A correlation in the Ising antiferromagnet on the ruby lattice

The infinite ruby lattice has sites A to F in each cell (x,y). The bonds are A–B, A–C, A–D(−1,0), A–E(0,−1), B–C, B–D, B–F(0,−1), C–E, C–F(−1,0), D–E, D–F, E–F and their translates, where a bare letter means cell 0. Each site has a spin + or −, and δᵢⱼ is 1 for equal spins and 0 otherwise. The Boltzmann weight has a factor (2/3)^δᵢⱼ for each bond. Up to a shift of the energy's zero, that is H = −ΣJσᵢσⱼ with βJ = −0.203. Bound ⟨δᵢⱼ⟩ on sites A and D(−1,0), averaged over the lattice's symmetries, in any periodic Gibbs state.

Bounds are rounded outwards (lower ones down, upper ones up), and the gaps between them come from the printed numbers.

Averaging over lattice symmetries and reversing all spins keeps a state Gibbs. In a Gibbs state any finite set of free sites has Boltzmann probabilities given its boundary (the Dobrushin–Lanford–Ruelle equations), but the boundary's distribution is unknown. So any quantity's average lies between its least and greatest conditional mean, and terms that average to zero by symmetry may be added to it first. The tables give these conditional means, with one boundary state for each distinct row of means, and in each ⟨X⟩ is the wanted average.

Let site 0 = A be free, with the boundary 1 = B, 2 = C, 3 = D(−1,0), 4 = E(0,−1). Take X = (δ₀₃ + δ₀₄)/2, Y = (δ₀₁ + δ₀₂)/2 and V = δ₁₂. By symmetry ⟨Y⟩ = ⟨V⟩.
boundary | odds +:− | X | Y | V | X − (1/9)(Y − V)
++++ | 16:81 | 16/97 | 16/97 | 1 | 0.258
+++− | 4:9 | 1/2 | 4/13 | 1 | 0.577
++−− | 1:1 | 1/2 | 1/2 | 1 | 0.556
+−++ | 4:9 | 4/13 | 1/2 | 0 | 59/234
+−+− | 1:1 | 1/2 | 1/2 | 0 | 0.444
X − (1/9)(Y − V) is least at +−++, so ⟨X⟩ ≥ 59/234. X is greatest at +++−, ++−− and +−+−, so ⟨X⟩ ≤ 1/2.

Let sites 0 = D(−1,0) and 1 = A be free, with the boundary 2 = B(−1,0), 3 = E(−1,0), 4 = F(−1,0), 5 = B, 6 = C, 7 = E(0,−1). Take X = δ₀₁, Y = (δ₀₃ + δ₁₅)/2, V = (δ₃₄ + δ₅₆)/2 and W = (δ₀₂ + δ₁₇)/2. By symmetry ⟨Y⟩ = ⟨V⟩ and ⟨X⟩ = ⟨W⟩.
boundary | odds ++:+−:−+:−− | X | Y | V | W | X − (1/16)(Y − V) + (14/43)(X − W) | X + (1/25)(Y − V) − (7/25)(X − W)
++++++ | 64:324:324:729 | 0.550 | 0.269 | 1 | 0.269 | 0.687 | 0.442
+++++− | 16:36:81:81 | 97/214 | 149/428 | 1 | 169/428 | 0.513 | 0.411
++++−+ | 16:36:81:81 | 97/214 | 149/428 | 1/2 | 149/428 | 0.497 | 0.418
++++−− | 16:16:81:36 | 52/149 | 129/298 | 1/2 | 42/149 | 0.375 | 0.328
+++−++ | 16:36:81:81 | 97/214 | 169/428 | 1/2 | 149/428 | 0.494 | 0.420
+++−+− | 16:16:81:36 | 52/149 | 42/149 | 1/2 | 42/149 | 0.384 | 0.321
+++−−+ | 16:16:81:36 | 52/149 | 42/149 | 1 | 129/298 | 0.367 | 0.344
+++−−− | 144:64:729:144 | 0.26642 | 0.19241 | 1 | 0.19241 | 0.34099 | 0.213
++−++− | 4:9:9:9 | 13/31 | 13/31 | 1/2 | 1/2 | 0.398 | 0.439
++−+−+ | 4:9:9:9 | 13/31 | 13/31 | 0 | 13/31 | 0.393 | 0.436
++−+−− | 4:4:9:4 | 8/21 | 1/2 | 0 | 8/21 | 0.350 | 0.401
++−−++ | 4:9:9:9 | 13/31 | 1/2 | 0 | 13/31 | 0.388 | 0.439
++−−+− | 4:4:9:4 | 8/21 | 8/21 | 0 | 8/21 | 0.357 | 0.396
++−−−+ | 4:4:9:4 | 8/21 | 8/21 | 1/2 | 1/2 | 0.350 | 0.410
+−+++− | 4:9:9:9 | 13/31 | 1/2 | 1/2 | 1/2 | 0.393 | 0.442
+−++−− | 4:4:9:4 | 8/21 | 13/21 | 0 | 8/21 | 0.342 | 0.406
+−+−++ | 4:9:9:9 | 13/31 | 18/31 | 0 | 13/31 | 0.383 | 343/775
+−+−−+ | 4:4:9:4 | 8/21 | 1/2 | 1/2 | 1/2 | 0.342 | 0.414
+−−++− | 4:9:4:4 | 8/21 | 8/21 | 1 | 13/21 | 0.342 | 0.423
+−−−−+ | 9:9:9:4 | 13/31 | 13/31 | 1 | 18/31 | 0.403 | 0.441
X − (1/16)(Y − V) + (14/43)(X − W) is least at +++−−−, so ⟨X⟩ ≥ 0.3409. X + (1/25)(Y − V) − (7/25)(X − W) is greatest at +−+−++, so ⟨X⟩ ≤ 343/775.

Using every such identity gives a linear program for the boundary states' probabilities. Each row below adds one set of free sites, which replaces any that it contains. Gaps are relative to |⟨δᵢⱼ⟩ − 1/2|, the distance from random states, which is 0.102 at the last row's midpoint.
region added | unknowns | ⟨δᵢⱼ⟩ ≥ | ⟨δᵢⱼ⟩ ≤ | gap | time
each single site | 6 | 0.254 | 0.500 | 241% | 0.01 s
A, B | 10 | 0.299 | 0.500 | 197% | 0.01 s
D(−1,0), A | 30 | 0.356 | 0.441 | 83% | 0.03 s
E(0,−1), A, B | 32 | 0.361 | 0.426 | 64% | 0.04 s
A, B, C | 42 | 0.363 | 0.426 | 62% | 0.06 s
E(0,−1), F(0,−1), A, B | 24 | 0.363 | 0.426 | 62% | 0.03 s
D(−1,0), F(−1,0), A, B, C | 36 | 0.377 | 0.418 | 40% | 0.03 s
B(−1,0), C(−1,0), D(−1,0), E(−1,0), A, C | 164 | 0.3942 | 0.4007 | 6.4% | 0.4 s
B(−1,0), C(−1,0), D(−1,0), E(−1,0), F(−1,0), A, C | 72 | 0.3942 | 0.4007 | 6.4% | 0.1 s
B(0,−1), C(0,−1), D(0,−1), E(0,−1), F(0,−1), A(1,−1), A, B | 256 | 0.3950 | 0.4003 | 5.2% | 2 s

In row 9, the range is [0.3703, 0.4124] from one region and its own symmetries alone, the same with identities between single sites and [0.3940, 0.4008] with those between pairs. The largest shifts, in total variation, that each neighbour alone can cause in a site's distribution sum to as much as 4×5/26 ≈ 0.769, so Dobrushin's criterion proves the Gibbs state unique. With the weight (2/3)^(δᵢⱼ) changed to w^(δᵢⱼ), row 9 gives [0.1899, 0.2789] at w = 1/3, [0.3082, 0.3415] at w = 1/2, [0.4435, 0.4443] at w = 4/5 and [0.4664, 0.4666] at w = 7/8.